Lehmann's and Ritz's bounds from two functions for a quadratic-plus-quartic potential in two dimensions

(a) A particle in two dimensions has H = −∇² + V with V = r⁴ − r²/2 (ħ²/2m = 1). E₀ < E₁ < … are its levels with angular momentum ℓ = 1. Enclose E₀ and E₁ with 2 × 2 matrices.
(b) As in (a), with V = r⁴ − r².
(c) As in (a), with V = r⁴ − 2r².

Bounds, including those on roots, are rounded outwards (lower ones down, upper ones up). Percentage gaps come from the rounded numbers as printed.

(a) Writing ψ = re^(iθ)f(r) makes f a radial function in 4 dimensions, with ∇²f = f″ + 3f′/r and weight r³.

The harmonic potential V₀ = 4r² has levels eₙ = 2(4n + 4). Since
  V − V₀ + 41/8 = r⁴ − 9r²/2 + 41/8 = (r² − 9/4)² + 1/16 ≥ 0
min–max gives E₂ ≥ 24 − 41/8 = 151/8.

Put K = H − 151/8, and take χ₁ = φ = e^(−r²) and χ₂ = r²φ. Then Kχ₁ = (r⁴ − 9r²/2 − 87/8)φ and Kχ₂ = (r⁶ − 9r⁴/2 − 23r²/8 − 8)φ. Averaging over the normalized φ², ⟨rⁿ⁺²⟩/⟨rⁿ⟩ = (n + 4)/4, so ⟨r²⟩ = 1, ⟨r⁴⟩ = 3/2, ⟨r⁶⟩ = 3, ⟨r⁸⟩ = 15/2, ⟨r¹⁰⟩ = 45/2 and ⟨r¹²⟩ = 315/4. Then
  A₁₁ = (χ₁, Kχ₁) = ⟨r⁴ − 9r²/2 − 87/8⟩ = 3/2 − 9/2 − 87/8 = −111/8
  A₁₂ = (χ₁, Kχ₂) = ⟨r⁶ − 9r⁴/2 − 23r²/8 − 8⟩ = 3 − 27/4 − 23/8 − 8 = −117/8
  A₂₂ = (χ₂, Kχ₂) = ⟨r⁸ − 9r⁶/2 − 23r⁴/8 − 8r²⟩ = 15/2 − 27/2 − 69/16 − 8 = −293/16
  B₁₁ = (Kχ₁, Kχ₁) = ⟨r⁸ − 9r⁶ − 3r⁴/2 + 783r²/8 + 7569/64⟩ = 15/2 − 27 − 9/4 + 783/8 + 7569/64 = 12441/64
  B₁₂ = (Kχ₁, Kχ₂) = ⟨r¹⁰ − 9r⁸ + 13r⁶/2 + 431r⁴/8 + 4305r²/64 + 87⟩ = 45/2 − 135/2 + 39/2 + 1293/16 + 4305/64 + 87 = 13413/64
  B₂₂ = (Kχ₂, Kχ₂) = ⟨r¹² − 9r¹⁰ + 29r⁸/2 + 79r⁶/8 + 5137r⁴/64 + 46r² + 64⟩ = 315/4 − 405/2 + 435/4 + 237/8 + 15411/128 + 46 + 64 = 31363/128
and the overlaps are S = [[1, 1], [1, 3/2]]. A is negative definite, with determinant 5145/128.

Write E = 151/8 − s. Ritz's det(A + sS) = 0 is 64s² − 1264s + 5145 = 0, with roots of at least 14.013 and 5.736. Lehmann's det(B + sA) = 0 is 109760s² − 2264592s + 10123315 = 0, with roots of at most 14.084 and 6.55. The latter is Ritz's method for 1/K on the vectors Kχ, and gives lower bounds on E₀ and E₁, since K has no third negative level.

So 4.791 ≤ E₀ ≤ 4.862 and 12.325 ≤ E₁ ≤ 13.139, gaps of 0.87% and 10% of the numerical spacing. The uncertified numerical values are 4.8147 and 12.9385.

(b) The harmonic potential V₀ = 4r² has levels eₙ = 2(4n + 4). Since
  V − V₀ + 25/4 = r⁴ − 5r² + 25/4 = (r² − 5/2)² ≥ 0
min–max gives E₂ ≥ 24 − 25/4 = 71/4.

Put K = H − 71/4, and take χ₁ = φ = e^(−r²) and χ₂ = r²φ. Then Kχ₁ = (r⁴ − 5r² − 39/4)φ and Kχ₂ = (r⁶ − 5r⁴ − 7r²/4 − 8)φ. Averaging over the normalized φ², ⟨rⁿ⁺²⟩/⟨rⁿ⟩ = (n + 4)/4, so ⟨r²⟩ = 1, ⟨r⁴⟩ = 3/2, ⟨r⁶⟩ = 3, ⟨r⁸⟩ = 15/2, ⟨r¹⁰⟩ = 45/2 and ⟨r¹²⟩ = 315/4. Then
  A₁₁ = (χ₁, Kχ₁) = ⟨r⁴ − 5r² − 39/4⟩ = 3/2 − 5 − 39/4 = −53/4
  A₁₂ = (χ₁, Kχ₂) = ⟨r⁶ − 5r⁴ − 7r²/4 − 8⟩ = 3 − 15/2 − 7/4 − 8 = −57/4
  A₂₂ = (χ₂, Kχ₂) = ⟨r⁸ − 5r⁶ − 7r⁴/4 − 8r²⟩ = 15/2 − 15 − 21/8 − 8 = −145/8
  B₁₁ = (Kχ₁, Kχ₁) = ⟨r⁸ − 10r⁶ + 11r⁴/2 + 195r²/2 + 1521/16⟩ = 15/2 − 30 + 33/4 + 195/2 + 1521/16 = 2853/16
  B₁₂ = (Kχ₁, Kχ₂) = ⟨r¹⁰ − 10r⁸ + 27r⁶/2 + 99r⁴/2 + 913r²/16 + 78⟩ = 45/2 − 75 + 81/2 + 297/4 + 913/16 + 78 = 3157/16
  B₂₂ = (Kχ₂, Kχ₂) = ⟨r¹² − 10r¹⁰ + 43r⁸/2 + 3r⁶/2 + 1329r⁴/16 + 28r² + 64⟩ = 315/4 − 225 + 645/4 + 9/2 + 3987/32 + 28 + 64 = 7555/32
and the overlaps are S = [[1, 1], [1, 3/2]]. A is negative definite, with determinant 1187/32.

Write E = 71/4 − s. Ritz's det(A + sS) = 0 is 16s² − 304s + 1187 = 0, with roots of at least 13.507 and 5.492. Lehmann's det(B + sA) = 0 is 18992s² − 377216s + 1621117 = 0, with roots of at most 13.574 and 6.289.

So 4.176 ≤ E₀ ≤ 4.243 and 11.461 ≤ E₁ ≤ 12.258, gaps of 0.85% and 10% of the numerical spacing. The uncertified numerical values are 4.1997 and 12.0399.

(c) The harmonic potential V₀ = 4r² has levels eₙ = 2(4n + 4). Since
  V − V₀ + 9 = r⁴ − 6r² + 9 = (r² − 3)² ≥ 0
min–max gives E₂ ≥ 24 − 9 = 15.

Put K = H − 15, and take χ₁ = φ = e^(−r²) and χ₂ = r²φ. Then Kχ₁ = (r⁴ − 6r² − 7)φ and Kχ₂ = (r⁶ − 6r⁴ + r² − 8)φ. Averaging over the normalized φ², ⟨rⁿ⁺²⟩/⟨rⁿ⟩ = (n + 4)/4, so ⟨r²⟩ = 1, ⟨r⁴⟩ = 3/2, ⟨r⁶⟩ = 3, ⟨r⁸⟩ = 15/2, ⟨r¹⁰⟩ = 45/2 and ⟨r¹²⟩ = 315/4. Then
  A₁₁ = (χ₁, Kχ₁) = ⟨r⁴ − 6r² − 7⟩ = 3/2 − 6 − 7 = −23/2
  A₁₂ = (χ₁, Kχ₂) = ⟨r⁶ − 6r⁴ + r² − 8⟩ = 3 − 9 + 1 − 8 = −13
  A₂₂ = (χ₂, Kχ₂) = ⟨r⁸ − 6r⁶ + r⁴ − 8r²⟩ = 15/2 − 18 + 3/2 − 8 = −17
  B₁₁ = (Kχ₁, Kχ₁) = ⟨r⁸ − 12r⁶ + 22r⁴ + 84r² + 49⟩ = 15/2 − 36 + 33 + 84 + 49 = 275/2
  B₁₂ = (Kχ₁, Kχ₂) = ⟨r¹⁰ − 12r⁸ + 30r⁶ + 28r⁴ + 41r² + 56⟩ = 45/2 − 90 + 90 + 42 + 41 + 56 = 323/2
  B₂₂ = (Kχ₂, Kχ₂) = ⟨r¹² − 12r¹⁰ + 38r⁸ − 28r⁶ + 97r⁴ − 16r² + 64⟩ = 315/4 − 270 + 285 − 84 + 291/2 − 16 + 64 = 813/4
and the overlaps are S = [[1, 1], [1, 3/2]]. A is negative definite, with determinant 53/2.

Write E = 15 − s. Ritz's det(A + sS) = 0 is 2s² − 33s + 106 = 0, with roots of at least 12.131 and 4.368. Lehmann's det(B + sA) = 0 is 212s² − 3807s + 14917 = 0, with roots of at most 12.182 and 5.777.

So 2.818 ≤ E₀ ≤ 2.869 and 9.223 ≤ E₁ ≤ 10.632, gaps of 0.70% and 19% of the numerical spacing. The uncertified numerical values are 2.8431 and 10.1605.